An image state outside a metal in a pressing field

The image charge is 1, and its plane lies β = 1 behind the wall, so v = 0.25/(z + 1). In atomic units H = −½ d²/dz² + V on the continuum z > 0, with a hard wall at 0 and V = −v + 0.01z. Enclose E, the third level.

Bounds are rounded outwards (lower ones down, upper ones up), and coefficients so as to lower each tangent and raise the parabola; even an exact value may get a small safety margin. Gaps and percentages come from the printed numbers.

Near 0, v ≈ 0.25 − 0.25z, and far out v ≈ 0.25/z − 0.25/z². Since V ≥ −0.25/z, the Coulomb level with two nodes, n = 3, gives E ≥ −0.25²/(2·3²) = −1/288. V is convex in 1/z, so it lies above its tangent at z = 9, 0.1774 − 1.013/z. Hence E ≥ 0.1774 − 1.013²/(2·3²) ≥ 0.1203. V is concave in z², so it lies below the parabola 0.0456 + 0.0003969z² that touches at z = 14. Its frequency is ω = √0.0007938, so E ≤ 0.0456 + 5.5ω ≤ 0.2006.

Some values, each from the unrounded v:
z | z·v | V | tangent | parabola
0.4 | 0.0714 | −0.175 | −2.36 | 0.0457
1 | 0.125 | −0.115 | −0.836 | 0.0460
3 | 0.188 | −0.0325 | −0.160 | 0.0492
6 | 0.214 | 0.0243 | 0.00857 | 0.0599
10 | 0.227 | 0.0773 | 0.0761 | 0.0853
20 | 0.238 | 0.188 | 0.127 | 0.204
30 | 0.242 | 0.292 | 0.144 | 0.403
60 | 0.246 | 0.596 | 0.161 | 1.47

Temple's E ≥ ⟨H⟩ − variance/(ρ − ⟨H⟩) needs a floor ρ under all but three levels. The tangent at z = 11, with n = 4, gives 0.2182 − 1.421²/(2·4²) ≥ 0.155, which is below E. Counting nodes in a staircase below V gives ρ = 0.226.

Lehmann's and Ritz's bounds from z (1 + αz)exp(−αz), with a geometric sequence of α chosen afresh in each row. The moments (uncertified) are Ritz's, and the variance is that of the mixture with the highest Temple bound. Gaps are relative to the last ⟨v⟩.
functions | first α | ratio | ⟨z⟩ | ⟨v⟩ | variance | lower | upper | gap/⟨v⟩ | seconds, given the α
3 | 0.28 | 1.2 | 15.6 | 0.0249 | 0.0017 | 0.143 | 0.193 | 1.9 | 0.03
4 | 0.3 | 1.3 | 14.6 | 0.0242 | 6.8e-4 | 0.167 | 0.185 | 0.70 | 0.03
5 | 0.4 | 1.2 | 12.9 | 0.0265 | 3.1e-4 | 0.1734 | 0.1794 | 0.23 | 0.03
7 | 0.3 | 1.2 | 13.1 | 0.0256 | 7.0e-5 | 0.17758 | 0.17838 | 0.031 | 0.04
10 | 0.2 | 1.2 | 12.9 | 0.0258 | 2.8e-5 | 0.17791 | 0.17803 | 0.0047 | 0.06
14 | 0.3 | 1.2 | 12.9 | 0.0258 | 4.1e-7 | 0.1779843 | 0.1779923 | 3.1e-4 | 0.07
19 | 0.09 | 1.2 | 12.9 | 0.0258 | 3.2e-8 | 0.17799055 | 0.17799119 | 2.5e-5 | 0.09

So 0.17799055 ≤ E ≤ 0.17799119. Half of the variance comes from z < 13 with three functions, and from z < 14 with 19. Relative to ⟨v⟩, the earlier lower bounds fall short of the best upper one by 703% (Coulomb) and 224% (tangent).

Varying β:
β | tangent | parabola | lower | upper
0.35 | 0.1185 | 0.1998 | 0.173805 | 0.173812
0.7 | 0.1196 | 0.2002 | 0.176351 | 0.176358
1 | 0.1203 | 0.2006 | 0.177990 | 0.177992
1.4 | 0.1214 | 0.201 | 0.179713 | 0.179724
2.8 | 0.1241 | 0.2024 | 0.183745 | 0.183760